Exactly solvable pieces for the spin-1 Heisenberg model on a modulated body-centred cubic lattice, J = (1, 3/4, 1/2, 1)

Spins 1 sit on an infinite body-centred cubic lattice with a periodic pattern of couplings. Its 3D cell has four sites (A, B1, B2, C), and B1(0,−1,0) is B1 shifted by (0,−1,0) cells. Each cell's 16 bonds form four symmetry classes:
class 1, J₁ = 1: A–B1, A–B1(0,−1,0), A–B2, A–B2(0,0,1) (making sheets)
class 2, J₂ = 3/4: A–B1(1,0,0), A–B1(1,−1,0), A–B2(1,0,0), A–B2(1,0,1) (making sheets)
class 3, J₃ = 1/2: B1–C(1,0,0), B1–C(1,0,1), B2–C(1,0,0), B2–C(1,−1,0) (making sheets)
class 4, J₄ = 1: B1–C, B1–C(0,0,1), B2–C, B2–C(0,−1,0) (making sheets)
H = Σ J Sᵢ·Sⱼ counts each bond once, with ħ = 1. Bound the ground-state energy per site, e.

Decimal bounds are rounded outwards (lower ones down, upper ones up). Gaps and percentages come from the printed numbers.

Let cₖ be the mean of ⟨S·S⟩ over class k. The classes have 1, 1, 1 and 1 bonds per site, so e = c₁ + (3/4)c₂ + (1/2)c₃ + c₄. An operator inequality on a small piece, averaged over its symmetry copies, constrains c₁, c₂, c₃ and c₄ in any state. Minimizing e under such constraints gives a lower bound. A piece's sites are numbered as listed, and a sum of spins shares its letter with its quantum number.

Single bonds allow −2 ≤ c₁, c₂, c₃, c₄ ≤ 1, so e ≥ −13/2, with the optimum c = (−2, −2, −2, −2).

Stars.
(a) On the six-arm star {B1, A, C, A(−1,0,0), A(0,1,0), C(0,0,1), A(−1,1,0)}, K = S₂+…+S₇ and T = S₁+K give S₁·K = (1/2)T(T+1) − (1/2)K(K+1) − 1, with minimum −7 at (K, T) = (6, 5) (next −6 at (5, 4), then −5 at (4, 3)). Its bonds 1–2, 1–5 (class 1), 1–4, 1–7 (class 2) and 1–3, 1–6 (class 4) give 2c₁ + 2c₂ + 2c₄ ≥ −7, which the last optimum's −12 violates.
(b) The six-arm star {B1, A, C, A(0,1,0), C(1,0,0), C(0,0,1), C(1,0,1)} has the levels of (a). Its bonds 1–2, 1–4 (class 1), 1–5, 1–7 (class 3) and 1–3, 1–6 (class 4) give 2c₁ + 2c₃ + 2c₄ ≥ −7, which the last optimum's −12 violates.
(c) On the eight-arm star {A, B1, B2, B1(1,0,0), B1(0,−1,0), B2(1,0,0), B2(0,0,1), B1(1,−1,0), B2(1,0,1)}, K = S₂+…+S₉ and T = S₁+K give S₁·K = (1/2)T(T+1) − (1/2)K(K+1) − 1, with minimum −9 at (K, T) = (8, 7) (next −8 at (7, 6), then −7 at (6, 5)). Its bonds 1–2, 1–3, 1–5, 1–7 (class 1) and 1–4, 1–6, 1–8, 1–9 (class 2) give 4c₁ + 4c₂ ≥ −9, which the last optimum's −16 violates.
(d) The eight-arm star {C, B1, B2, B1(−1,0,0), B1(0,0,−1), B2(−1,0,0), B2(0,1,0), B1(−1,0,−1), B2(−1,1,0)} has the levels of (c). Its bonds 1–4, 1–6, 1–8, 1–9 (class 3) and 1–2, 1–3, 1–5, 1–7 (class 4) give 4c₃ + 4c₄ ≥ −9, which the last optimum's −16 violates.
By (a), (b), (c) and (d), e = (1/4)(2c₁ + 2c₂ + 2c₄) + (1/8)(2c₁ + 2c₃ + 2c₄) + (1/16)(4c₁ + 4c₂) + (1/16)(4c₃ + 4c₄) ≥ −7/4 − 7/8 − 9/16 − 9/16 = −15/4, now at c = (−5/4, −1, −1, −5/4).

Complete multipartite pieces.
(e) On the complete bipartite graph of 2 + 3 sites {B1, B2, A, C, A(−1,0,0)}, K = S₁+S₂, L = S₃+S₄+S₅ and T = K+L give K·L = (1/2)T(T+1) − (1/2)L(L+1) − (1/2)K(K+1), with minimum −8 at (K, L, T) = (2, 3, 1) (next −6 at (2, 2, 0) and (2, 3, 2)). Its bonds 1–3, 2–3 (class 1), 1–5, 2–5 (class 2) and 1–4, 2–4 (class 4) give 2c₁ + 2c₂ + 2c₄ ≥ −8, which the last optimum's −7 satisfies.
They gain nothing, as c = (−5/4, −1, −1, −5/4) still satisfies all 15 inequalities kept for these pieces. The others aren't listed here.

Trial states give upper bounds.
Put B1 and B2 down and A and C up in every cell. Then 4 of 4, 4 of 4, 4 of 4 and 4 of 4 bonds are antiparallel, so c = (−1, −1, −1, −1) and e ≤ −13/4 = −3.25.
On each antiparallel bond, with i up and j down, now apply exp(−2iθ SˣᵢSʸⱼ), and write s = sin θ, u = cos θ. These gates commute, and a partner of spin S shortens a site's mean spin by u^(2S). Summing 2S over a site's partners gives m = 16. With g = uᵐ⁻¹, a gated bond's ⟨S·S⟩ is multiplied by gᵢgⱼ + s(gᵢ + gⱼ):
  c₁ = −u³⁰ − 2su¹⁵
  c₂ = −u³⁰ − 2su¹⁵
  c₃ = −u³⁰ − 2su¹⁵
  c₄ = −u³⁰ − 2su¹⁵
At s = 0.06, c ≈ (−1.06414, −1.06414, −1.06414, −1.06414) and e ≤ −3.4584.

Each row keeps the pieces above it, except in the last column. Gaps run from the exact fractions above to the −3.4584 of the gated state, relative to its magnitude.
pieces added | inequalities kept for these pieces (the strongest for each left side) | e ≥ | gap | e ≥ from these and single bonds
single bonds | 8 | −6.5000 | 88% | −6.5000
stars | 43 | −3.7500 | 8.4% | −3.7500
complete multipartite pieces | 15 | −3.7500 | 8.4% | −4.2500
The last column also rests on:
  2c₁ + 2c₃ + 2c₄ ≥ −8, from equal weights on the complete bipartite graph of 2 + 3 sites {B1, B2, A, C, C(1,0,0)}
  2c₁ + 2c₂ + 2c₃ + 2c₄ ≥ −10, from equal weights on the complete bipartite graph of 2 + 4 sites {A, C(1,0,0), B1, B2, B1(1,0,0), B2(1,0,0)}
  for complete multipartite pieces, e = (1/4)(2c₁ + 2c₂ + 2c₄) + (1/8)(2c₁ + 2c₃ + 2c₄) + (1/8)(2c₁ + 2c₂ + 2c₃ + 2c₄) ≥ −2 − 1 − 5/4 = −17/4
Of the inequalities kept in all rows together, 51 aren't printed above, as no bound in the table needs them.

So −3.7500 ≤ e ≤ −3.4584. The gated state leaves slack 0.6152 in (a), 0.6152 in (b), 0.4869 in (c) and 0.4869 in (d). Multiplied by 1/4, 1/8, 1/16 and 1/16, that is 53%, 26%, 10% and 10% of the gap of 0.2916 (99% in all, owing to rounding). With e ≤ −3.4584, single bonds and the lettered inequalities force c₁ ≤ −0.166; c₂ ≤ 0.167; −1.584 ≤ c₃ ≤ 0.167; c₄ ≤ −0.666.

Varying J₂ alone also uses:
  4c₁ ≥ −5, from equal weights on the four-arm star {A, B1, B2, B1(0,−1,0), B2(0,0,1)}
  4c₂ ≥ −5, from equal weights on the four-arm star {A, B1(1,0,0), B2(1,0,0), B1(1,−1,0), B2(1,0,1)}
  4c₄ ≥ −5, from equal weights on the four-arm star {C, B1, B2, B1(0,0,−1), B2(0,1,0)}
The bound is then a broken line:
J₂ | optimal c | e ≥
0 to 1 | (−5/4, −1, −1, −5/4) | −3 − J₂
1 to 2 | (−1, −5/4, −1, −5/4) | −11/4 − (5/4)J₂